Relaxation rate of a kinetically constrained spin chain

In equilibrium the sites of an infinite chain independently hold 0 or 1, with probabilities 1/2 and 1/2. Site i is redrawn at rate 1 in the surroundings ·00 and at rate 3 in the surroundings ·11 (the dot is site i), and is frozen otherwise. Bound the generator's gap Δ.

All bounds are rounded outwards (lower ones down, upper ones up). The percentage width comes from the printed bounds.

Minus the generator is H = Σhᵢ, where hᵢ = g(1 − average over site i), and the rate g depends on the context, which is written with a dot for that site. A site with 11 on its right is always mobile, so that string can spread to free any site, and only constants are invariant.

On 2 free sites (in parentheses) between fixed ones, the nonzero blocks of H are
(00,01,10,11)00: [[2,−1,−1,0], [−1,1,0,0], [−1,0,2,−1], [0,0,−1,1]]/2, characteristic polynomial x(x − 1)(2x² − 4x + 1), eigenvalues 0, (2 − √2)/2, 1, (2 + √2)/2
(00,10)01: [[1,−1], [−1,1]]/2, eigenvalues 0, 1
(00,01,10,11)11: [[3,−3,0,0], [−3,6,0,−3], [0,0,3,−3], [0,−3,−3,6]]/2, characteristic polynomial x(x − 3)(2x² − 12x + 9), eigenvalues 0, (6 − 3√2)/2, 3, (6 + 3√2)/2
(01,11)10: [[3,−3], [−3,3]]/2, eigenvalues 0, 3

On 3 free sites, the slowest blocks of H are
(000,001,010,011,100,101,110,111)00: [[3,−1,−1,0,−1,0,0,0], [−1,1,0,0,0,0,0,0], [−1,0,2,−1,0,0,0,0], [0,0,−1,4,0,0,0,−3], [−1,0,0,0,3,−1,−1,0], [0,0,0,0,−1,1,0,0], [0,0,0,0,−1,0,2,−1], [0,0,0,−3,0,0,−1,4]]/2, characteristic polynomial x(x − 1)(2x² − 4x + 1)(2x⁴ − 14x³ + 30x² − 21x + 4), eigenvalues 0, (2 − √2)/2, 0.306, 0.788, 1, …
(000,010,100,110)01: [[2,−1,−1,0], [−1,1,0,0], [−1,0,2,−1], [0,0,−1,1]]/2, characteristic polynomial x(x − 1)(2x² − 4x + 1), eigenvalues 0, (2 − √2)/2, 1, (2 + √2)/2
(000,001,010,011,100,101,110,111)11: [[4,−3,0,0,−1,0,0,0], [−3,6,0,−3,0,0,0,0], [0,0,3,−3,0,0,0,0], [0,−3,−3,9,0,0,0,−3], [−1,0,0,0,4,−3,0,0], [0,0,0,0,−3,6,0,−3], [0,0,0,0,0,0,3,−3], [0,0,0,−3,0,−3,−3,9]]/2, characteristic polynomial x(x − 3)(2x² − 12x + 9)(2x⁴ − 26x³ + 102x² − 135x + 54), eigenvalues 0, 0.741, (6 − 3√2)/2, 1.33, 3, …

Upper bounds. A test function Σₓe^(ikx)uₓ gives Δ ≤ f/S, its Dirichlet form over its variance, per site. Below, [w] is 1 where the string w occurs and 0 elsewhere. For u = [101010] at k = π, f sums probability × rate × |change|² over one direction of each move that contributes: 1010(1→0)00 1/128 × 1/2 × 1; 10101(1→0)00 1/256 × 1/2 × 1; 10101(1→0)11 1/256 × 3/2 × 1. S is the Fourier sum of the covariances at all distances. The best few distinct bounds from each length of string, with k the best multiple of π/2 or π/3 for each u:
u | mean | covariance at distance 0, 1, … | k | S | f | Δ ≤
[0] | 1/2 | 1/4 | 0 | 1/4 | 1/4 | 1
[00] | 1/4 | 3/16, 1/16 | 0 | 5/16 | 1/4 | 4/5
[01] | 1/4 | 3/16, −1/16 | π | 5/16 | 1/2 | 8/5
[010] | 1/8 | 7/64, −1/64, 1/64 | π | 11/64 | 3/32 | 6/11
[110] | 1/8 | 7/64, −1/64, −1/64 | π/2 | 9/64 | 3/32 | 2/3
[1010] | 1/16 | 15/256, −1/256, 3/256, −1/256 | π | 25/256 | 3/64 | 12/25
[01010] | 1/32 | 31/1024, −1/1024, 7/1024, −1/1024, … | π | 51/1024 | 3/128 | 8/17
[101010] | 1/64 | 63/4096, −1/4096, 15/4096, −1/4096, … | π | 105/4096 | 3/256 | 16/35
Optimizing u on 2, 3, 7, 9 sites (2, 4, 64, 256 parameters, 0.3 s) gives Δ ≤ 0.793, 0.523, 0.318, 0.287.

Lower bounds. Let εₘ be the least nonzero level of m consecutive terms with the worst fixed boundary. Terms more than 2 apart commute, so their products are ≥ 0, and ‖h‖ ≤ 3. Squaring the block and adding its translates, as Knabe did, then gives Δ ≥ (mεₘ − 2² × 3)/(m − 2), which no length below makes positive. More flexibly, a semidefinite program makes Σᵢⱼhᵢhⱼ/(m − |i − j|) − γΣhᵢ/m + Y⊗1 − 1⊗Y ≥ 0 on the block, where Y acts on the excited states of m − 1 terms, within each class of strings that they connect. Over all translates Y cancels and only distant products are missing, so H² ≥ γH and Δ ≥ γ.
m | largest matrix | εₘ ≥ | that boundary | unknowns in Y | γ | seconds
3 | 8 | 0.2928 | …00 | 14 | fails (≈ −1.0) | 0.02
4 | 16 | 0.2538 | …00 | 70 | fails (≈ −0.20) | 0.03
5 | 32 | 0.2422 | …00 | 310 | 0.0831 | 0.1
6 | 64 | 0.2329 | …00 | 1302 | 0.152 | 0.9
7 | 128 | 0.2267 | …00 | 5334 | 0.183 | 28
8 | 256 | 0.2224 | …00 | – | not run | 0.1
9 | 512 | 0.2193 | …00 | – | not run | 0.7

What mattered at m = 6. Each version of that inequality is limited by a worst block state (uncertified), whose products at distance 0, 1, … add up to about the best γ, in units of its energy. With Y = 0 it has 12, 17, 24, 22, 14, 11% of its energy on successive terms (averaged over degenerate states), whereas Y forces equal shares.
version | % of its energy in the leading contexts | products by distance | γ
Y = 0 | ·11: 76, ·00: 24 | 2.524, −0.348, −2.794, 0.200, 0.101, ≈0 | none
no products beyond distance 2 | ·11: 57, ·00: 43 | 2.148, −0.383, −2.044 | none
full | ·00: 54, ·11: 46 | 1.911, −0.332, −1.629, 0.126, 0.068, 0.009 | 0.152

So 0.183 ≤ Δ ≤ 0.287, a width of 36% of the upper bound.